Is there a complete gap above band 2 of a tetragonal lattice with space group P4/nmm?

An atom in the infinite continuum has H = −∇² + V with

V = −0.8 (sin x sin z + sin y sin z) + 2.5 sin x sin y cos z.

The coordinates are the phases bᵢ·r of the cell's reciprocal basis, so ∇² = ∂x² + ∂y² + 0.75∂z², with energies in units of ħ²b₁²/2m. Reciprocal vectors G = (h, j, l) have integer entries, and |G|² = h² + j² + 0.75l². Bound Δ = min E₃(k) − max E₂(k), over the whole Brillouin zone of the primitive cell.

Bounds are rounded outwards (lower ones down, upper ones up), and squared distances are rounded up. Percentages and bounds on Δ come from the printed numbers, unless marked “before rounding” or “by slope”.

Term by term V ≥ −(0.8×2 + 2.5×1) = −4.1, and subdividing the cell proves V ≥ v = −2.97. Treated as separate oscillators (uncertified), the wells give Δ ≈ 0.37.

well at (in units of π) | per primitive cell | V | curvatures κ | quanta √(2κ) | lowest level
(1/2, 1/2, 0.82) | 2 | −2.97 | 2.23, 2.54, 2.54 | 2.11, 2.25, 2.25 | 0.34
(1/2, 3/2, 0) | 2 | −2.50 | 1.88, 2.50, 2.50 | 1.94, 2.24, 2.24 | 0.71

Symmetry and time reversal leave 1/16 of the zone, a polyhedron with corners Γ = (0, 0, 0), Z = (0, 0, 1/2), X = (1/2, 0, 0), R = (1/2, 0, 1/2), M = (1/2, 1/2, 0) and A = (1/2, 1/2, 1/2), where |k|² ≤ 11/16. Plane waves up to a cutoff give upper bounds. On the rest H(k) ≥ d(G) = (|G| − |k|max)² − 2.97. If every d exceeds 0.2, subtracting Σ V|G⟩⟨G|V/(d − 0.2) over them (Schur) gives a lower matrix, whose levels below 0.2 are lower bounds at every k. Where a coarse search puts the edges, the two matrices give:

G² up to | waves | least d | E₂ at Γ | E₃ at M
3 | 29 | (√4 − 0.829)² − 2.97 ≈ −1.6 | ≤ −0.015, no lower bound | ≤ 0.194, no lower bound
5.75 | 81 | (√6.75 − 0.829)² − 2.97 ≈ 0.16 | ≤ −0.143, no lower bound | ≤ 0.053, no lower bound
9.75 | 147 | (√10 − 0.829)² − 2.97 ≈ 2.5 | [−0.1622, −0.1551] | [0.022, 0.038]
14.75 | 277 | (√15.75 − 0.829)² − 2.97 ≈ 6.9 | [−0.15741, −0.15719] | [0.03491, 0.03548]
20 | 455 | (√20.75 − 0.829)² − 2.97 ≈ 10.9 | [−0.157296, −0.157289] | [0.035171, 0.035192]

With 455 waves, the symmetry points and corners show that Δ ≤ 0.036 + 0.158 = 0.194:

k | levels for V = 0 | lower bands, roughly | E₂ | E₃
Γ | 0, 3/4 (×2) | −0.47 | [−0.158, −0.157] | [0.089, 0.090]
Z | 3/16 (×2), 19/16 (×8) | −0.38 | [−0.312, −0.311] | [0.096, 0.097]
X | 1/4 (×2), 1 (×4) | −0.31 | [−0.314, −0.313] | [0.130, 0.131]
R | 7/16 (×4) | −0.29 | [−0.286, −0.285] | [0.057, 0.058]
M | 1/2 (×4) | −0.25 | [−0.252, −0.251] | [0.035, 0.036]
A | 11/16 (×8) | −0.24 | [−0.244, −0.243] | [0.059, 0.060]

In between, use that H(k) − |k|² is affine in k. Cut the domain into eight cells and freeze the two lowest states of each centre. Their top Ritz value is at least E₂ and convex in k, so the corners prove E₂ ≤ −0.021:

corners (worst 6 cells) | top Ritz value there
Γ, Z, R, (1/4, 1/4, 1/4) | −0.021, −0.246, −0.142, −0.174
Γ, X, (1/4, 1/4, 0), (1/4, 1/4, 1/4) | −0.042, −0.177, −0.180, −0.171
Γ, X, (1/4, 0, 1/4), (1/4, 1/4, 1/4) | −0.044, −0.173, −0.203, −0.173
(1/4, 1/4, 1/4), Z, R, A | −0.190, −0.175, −0.199, −0.067
(1/4, 1/4, 1/4), X, R, A | −0.166, −0.184, −0.219, −0.078
(1/4, 1/4, 1/4), X, M, A | −0.165, −0.170, −0.172, −0.087

For E₃, cut the domain afresh, and in each cell add to the lower matrix a large multiple of the projector on the centre's two lowest states. That has rank two, so the least eigenvalue μ is still at most E₃. For any point c, μ − |k − c|² is concave in k, so its least value at the corners bounds the whole cell. With rounded entries this gives E₃ ≥ −0.103:

corners (worst 6 cells) | μ there | c | squared distance to c | least difference
(1/4, 1/4, 1/4), Z, R, A | 0.052, 0.072, 0.023, −0.016 | (0.3, 0.29, 0.5) | 0.051, 0.175, 0.125, 0.085 | −0.103
Γ, X, R, (1/4, 1/4, 1/4) | 0.071, 0.085, −0.013, 0.067 | (0.3, 0, 0.3) | 0.158, 0.108, 0.070, 0.067 | −0.087
(1/4, 1/4, 1/4), X, R, A | 0.062, 0.097, 0.029, 0.018 | (0.5, 0.26, 0.34) | 0.069, 0.155, 0.087, 0.077 | −0.059
(1/4, 1/4, 1/4), X, M, A | 0.050, 0.103, 0.000, 0.029 | (0.5, 0.35, 0.21) | 0.074, 0.156, 0.056, 0.086 | −0.057
(1/4, 1/4, 0), X, M, (1/4, 1/4, 1/4) | 0.096, 0.105, −0.024, 0.048 | (0.46, 0.38, 0.04) | 0.063, 0.148, 0.018, 0.095 | −0.047
(1/4, 0, 1/4), Z, R, (1/4, 1/4, 1/4) | 0.065, 0.080, −0.005, 0.052 | (0.34, 0.04, 0.46) | 0.043, 0.119, 0.029, 0.086 | −0.039

Conversely, E₂ ≥ −0.157296 at Γ and E₃ ≤ 0.035192 at M, so Δ ≤ 0.192488. The slack is the distance to that, as a share of its size. Now bisect the worst cell repeatedly, each half keeping its parent's bound if that is better. Here the corner values and distances aren't rounded. For comparison, the last column uses only that √(E + 2.97) has slope at most 1 in k, with at least as many cells.

cells | max E₂ ≤ | min E₃ ≥ | Δ ≥ | slack | time | Δ ≥, by slope
3 + 3 | 0.080 | −0.183 | −0.263 | 237% | 0.7 s | −2.849
8 + 8 | −0.021 | −0.101 | −0.080 | 142% | 2.4 s | −2.139
40 + 40 | −0.148 | 0.007 | 0.155 | 19% | 13 s | −1.211
200 + 200 | −0.15728 | 0.03494 | 0.19222 | 0.14% | 56 s | −0.527

So 0.19222 ≤ Δ ≤ 0.192488, and the gap is complete. Before rounding, the cutoff's uncertainty in the two levels behind the upper bound makes up 11% of this interval. Discarding the cells whose bounds rule them out puts the maximum within 0.052 of Γ, up to symmetry. The oscillator estimate is about 1.9 times the gap.

The same proof at other depths gives:

V scaled by | max E₂ | min E₃ | Δ
0.25 | [0.667, 0.669] | [0.449, 0.452] | [−0.220, −0.215]
0.5 | [0.460, 0.461] | [0.376, 0.378] | [−0.085, −0.082]
0.75 | [0.176, 0.178] | [0.230, 0.231] | [0.052, 0.055]
1 | [−0.157296, −0.15728] | [0.03494, 0.035192] | [0.19222, 0.192488]

The gap opens between 0.5 and 0.75 times this depth.